Dicke model of 2 qubits

N = 2 qubits with Pauli matrices X, Y, Z couple to an untruncated mode through q = a + a† and y = ΣXᵢ/√N. In units of a's quantum,
H = a†a + 2ΣZᵢ + qy.
Enclose the ground energy E over all spin sectors, and ⟨q²⟩.

Bounds and percentage ranges are rounded outwards (lower ends down, upper ends up), and product states' energies are rounded up. Gaps and percentage errors come from the printed numbers.

With |A|² = A†A, a†a = |a − a†|²/4 + q²/4 − 1/2, so the commuting coordinates x = (q, y) have the potential xᵀKx/4, with K = [1, 2; 2, 0]. The qubits' splitting is Δ = 4. If their total spin were an oscillator (Holstein–Primakoff), the squared frequencies would be the eigenvalues of diag(1, 4)(K + diag(0, 4)), so z² − 17z = 0 and z ≈ 0, 17.0. The unrounded roots estimate E as (Σ√z − 5)/2 − 4 ≈ −4.438. A product state with ⟨X⟩ = 0, and each mode in its best Gaussian state, gives E ≤ −4.000. Ritz's method on 243 permutation-symmetric states about it gives E ≤ −4.273, a gain of C ≈ 0.273.

From below, subtract |A|²/4 for one operator A on each mode and each qubit, as if the ground state were a Gaussian in x.
For a: A = (a − a†) + 0.56q + 0.49y. Its commutator leaves (0.56 − 1)/2 = −0.22.
For a qubit: A = −icY + 2.15(X − y/√2) + (0.82q + 2.09y)/√2. Its own X has the weight 2.15 + (2.09 − 2.15)/2 = 2.12, so c = 4/2.12 ≈ 1.8868 makes the commutator supply 2Z. In the sum over the group, Σ(X − y/√N)² = N − y² and its cross terms cancel, so the group costs 2(c² + 2.15²)/4 ≤ 4.092.
Let W's rows be the linear forms in x that end each A. What is left of K is
K + diag(0, 2.15²) − WᵀW = [0.014, 0.0118; 0.0118, 0.0143].
That is positive semidefinite, with the nonzero pivots 0.014, 0.0044, so E ≥ −0.22 − 4.092 = −4.312.

With more digits, and with parts of W left out:
restriction | lower bound | gap/C | time
no x in the mode's A (adiabatic) | −4.501 | 0.84 | 10 ms
W diagonal | −5.575 | 4.8 | 10 ms
no q in the qubits' A | −5.124 | 3.1 | 10 ms
no y in the mode's A | −4.359 | 0.32 | 10 ms
no restriction | −4.304 | 0.11 | 10 ms
The oscillator estimate is too low by 49% to 61% of C.

Re-optimized squares give H + 0.05q² ≥ −4.196 and H − 0.05q² ≥ −4.494. Subtracting E ≤ −4.273 and dividing shows 1.54 ≤ ⟨q²⟩ ≤ 4.42 in the ground state, where a's vacuum has 1.

With one thing changed, and C taken afresh in each row:
change | product state's ⟨X⟩ | its energy | oscillator estimate | E | gap/C
mode–qubit couplings × 0.25 | 0 | −4.000000 | −4.012734 | [−4.012707, −4.012679] | 0.0022
× 0.5 | 0 | −4.00000 | −4.05418 | [−4.05363, −4.05309] | 0.010
× 0.75 | 0 | −4.0000 | −4.1393 | [−4.1347, −4.1305] | 0.032
× 1.5 | 0.896 | −5.388 | unstable | [−5.754, −5.450] | 4.9
× 2 | 0.968 | −8.499 | unstable | [−8.812, −8.516] | 17
each N × 4 | 0 | −16.000 | −16.438 | [−16.351, −16.325] | 0.080
each N × 20 | 0 | −80.000 | −80.438 | [−80.387, −80.368] | 0.052